A bound from hypervirial identities for a sextic potential on the line

(a) A particle on the line has H = −d²/dx² + V with V = x⁶/4 + 9x⁴ + 4x² (ħ²/2m = 1). E₀ is its lowest energy. Bound E₀ from below using only the relations between the moments of an eigenstate.
(b) As in (a), with V = 4x⁶ + 9x⁴ + 4x².
(c) As in (a), with V = 9x⁶ + 9x⁴ + 4x².

Bounds are rounded outwards (lower ones down, upper ones up). Gaps and percentages come from the rounded numbers as printed.

(a) The ground state has no node, so work among even states. By symmetry all formulas are written for x > 0.

In an eigenstate the commutator of H with xⁿ⁺¹ d/dx averages to zero. Eliminating ψ′² by the equation of motion leaves E⟨xⁿ⟩ = ⟨xⁿV + xⁿ⁺¹V′/(2n + 2)⟩ − (n(n − 1)/4)⟨xⁿ⁻²⟩. A combination of these reads E⟨w⟩ = ⟨wU⟩, and if its weight w(x) is positive then E ≥ inf U.

Here
  n = 0: E = ⟨x⁶ + 27x⁴ + 8x²⟩
  n = 2: E⟨x²⟩ = ⟨x⁸/2 + 15x⁶ + 16x⁴/3 − 1/2⟩
  n = 4: E⟨x⁴⟩ = ⟨2x¹⁰/5 + 63x⁸/5 + 24x⁶/5 − 3x²⟩
The weight w = x⁴ − 9x²/10 + 1/4 = (x² − 1/2)² + x²/10 gives wU = 2x¹⁰/5 + 243x⁸/20 − 169x⁶/20 + 39x⁴/20 − x² + 9/20, and
  (20x⁴ − 18x² + 5)(U − 9/5) = 8x¹⁰ + 243x⁸ − 169x⁶ + 3x⁴ + 62x²/5 = x⁴(x² − 1/2)²(8x² + 251) + 80x²(x² − 3/8)² + x⁴/4 + 23x²/20 ≥ 0
so E₀ ≥ 9/5 = 1.8.

Upper bound. The mean energy of any trial state is at least E₀. The state ψ = e^(−ax²/2) has ⟨xⁿ⁺²⟩/⟨xⁿ⟩ = (n + 1)/(2a), and kinetic energy a/2. So ⟨H⟩ = a/2 + 15/(32a³) + 27/(4a²) + 2/a, which has a minimum near a = 3.47, and a = 7/2 gives E₀ ≤ 7/4 + 15/1372 + 27/49 + 4/7 = 989/343 < 2.884.

So 1.800 ≤ E₀ ≤ 2.884, a gap of 38% of the zero-point energy. Numerically (uncertified) E₀ ≈ 2.8577. On the same scale the lower bound misses it by 37%, and the upper by 0.92%.

(b) Here
  n = 0: E = ⟨16x⁶ + 27x⁴ + 8x²⟩
  n = 2: E⟨x²⟩ = ⟨8x⁸ + 15x⁶ + 16x⁴/3 − 1/2⟩
  n = 4: E⟨x⁴⟩ = ⟨32x¹⁰/5 + 63x⁸/5 + 24x⁶/5 − 3x²⟩
The weight w = x⁴ − 19x²/20 + 1/4 = (x² − 1/2)² + x²/20 gives wU = 32x¹⁰/5 + 5x⁸ − 109x⁶/20 + 101x⁴/60 − x² + 19/40, and
  (20x⁴ − 19x² + 5)(U − 15/8) = 128x¹⁰ + 100x⁸ − 109x⁶ − 23x⁴/6 + 125x²/8 + 1/8 = (x² − 1/2)²(128x⁶ + 228x⁴ + 129x²/2 + 1/2) + 45x⁶/2 + 19x⁴/6 ≥ 0
so E₀ ≥ 15/8 = 1.875.

Upper bound. The state ψ = e^(−ax²/2) has ⟨xⁿ⁺²⟩/⟨xⁿ⟩ = (n + 1)/(2a), and kinetic energy a/2. So ⟨H⟩ = a/2 + 15/(2a³) + 27/(4a²) + 2/a, which has a minimum near a = 3.78, and a = 4 gives E₀ ≤ 2 + 15/128 + 27/64 + 1/2 = 389/128 < 3.040.

A more flexible state does better. Take ψ = (1 + 2x²)φ with φ = e^(−3x²), so that ψ′/φ = −12x³ − 2x. Averaging over the normalized φ², ⟨xⁿ⁺²⟩/⟨xⁿ⟩ = (n + 1)/12, so ⟨x²⟩ = 1/12, ⟨x⁴⟩ = 1/48, ⟨x⁶⟩ = 5/576, ⟨x⁸⟩ = 35/6912 and ⟨x¹⁰⟩ = 35/9216. Then
  norm = ⟨4x⁴ + 4x² + 1⟩ = 1/12 + 1/3 + 1 = 17/12
  kinetic = ⟨144x⁶ + 48x⁴ + 4x²⟩ = 5/4 + 1 + 1/3 = 31/12
  potential = ⟨16x¹⁰ + 52x⁸ + 56x⁶ + 25x⁴ + 4x²⟩ = 35/576 + 455/1728 + 35/72 + 25/48 + 1/3 = 719/432
and E₀ ≤ (31/12 + 719/432)/(17/12) = 1835/612 < 2.999.

So 1.875 ≤ E₀ ≤ 2.999, a gap of 38% of the zero-point energy. Numerically (uncertified) E₀ ≈ 2.9850. On the same scale the lower bound misses it by 37%, and the upper bounds 3.040 and 2.999 by 1.8% and 0.47%.

(c) Here
  n = 0: E = ⟨36x⁶ + 27x⁴ + 8x²⟩
  n = 2: E⟨x²⟩ = ⟨18x⁸ + 15x⁶ + 16x⁴/3 − 1/2⟩
  n = 4: E⟨x⁴⟩ = ⟨72x¹⁰/5 + 63x⁸/5 + 24x⁶/5 − 3x²⟩
The weight w = x⁴ − 23x²/25 + 11/50 = (x² − 23/50)² + 21/2500 gives wU = 72x¹⁰/5 − 99x⁸/25 − 27x⁶/25 + 31x⁴/30 − 31x²/25 + 23/50, and
  (50x⁴ − 46x² + 11)(U − 2) = 720x¹⁰ − 198x⁸ − 54x⁶ − 145x⁴/3 + 30x² + 1 = x²(x² − 5/12)²(720x⁴ + 402x² + 156) + 95x⁴/8 + 35x²/12 + 1 ≥ 0
so E₀ ≥ 2.

Upper bound. The state ψ = e^(−ax²/2) has ⟨xⁿ⁺²⟩/⟨xⁿ⟩ = (n + 1)/(2a), and kinetic energy a/2. So ⟨H⟩ = a/2 + 135/(8a³) + 27/(4a²) + 2/a, which has a minimum near a = 4.08, and a = 4 gives E₀ ≤ 2 + 135/512 + 27/64 + 1/2 = 1631/512 < 3.186.

A more flexible state does better. Take ψ = (1 + 3x²/2)φ with φ = e^(−3x²), so that ψ′/φ = −9x³ − 3x. Averaging over the normalized φ², ⟨xⁿ⁺²⟩/⟨xⁿ⟩ = (n + 1)/12, so ⟨x²⟩ = 1/12, ⟨x⁴⟩ = 1/48, ⟨x⁶⟩ = 5/576, ⟨x⁸⟩ = 35/6912 and ⟨x¹⁰⟩ = 35/9216. Then
  norm = ⟨9x⁴/4 + 3x² + 1⟩ = 3/64 + 1/4 + 1 = 83/64
  kinetic = ⟨81x⁶ + 54x⁴ + 9x²⟩ = 45/64 + 9/8 + 3/4 = 165/64
  potential = ⟨81x¹⁰/4 + 189x⁸/4 + 45x⁶ + 21x⁴ + 4x²⟩ = 315/4096 + 245/1024 + 25/64 + 7/16 + 1/3 = 18157/12288
and E₀ ≤ (165/64 + 18157/12288)/(83/64) = 49837/15936 < 3.128.

So 2.000 ≤ E₀ ≤ 3.128, a gap of 36% of the zero-point energy. Numerically (uncertified) E₀ ≈ 3.1190. On the same scale the lower bound misses it by 36%, and the upper bounds 3.186 and 3.128 by 2.1% and 0.29%.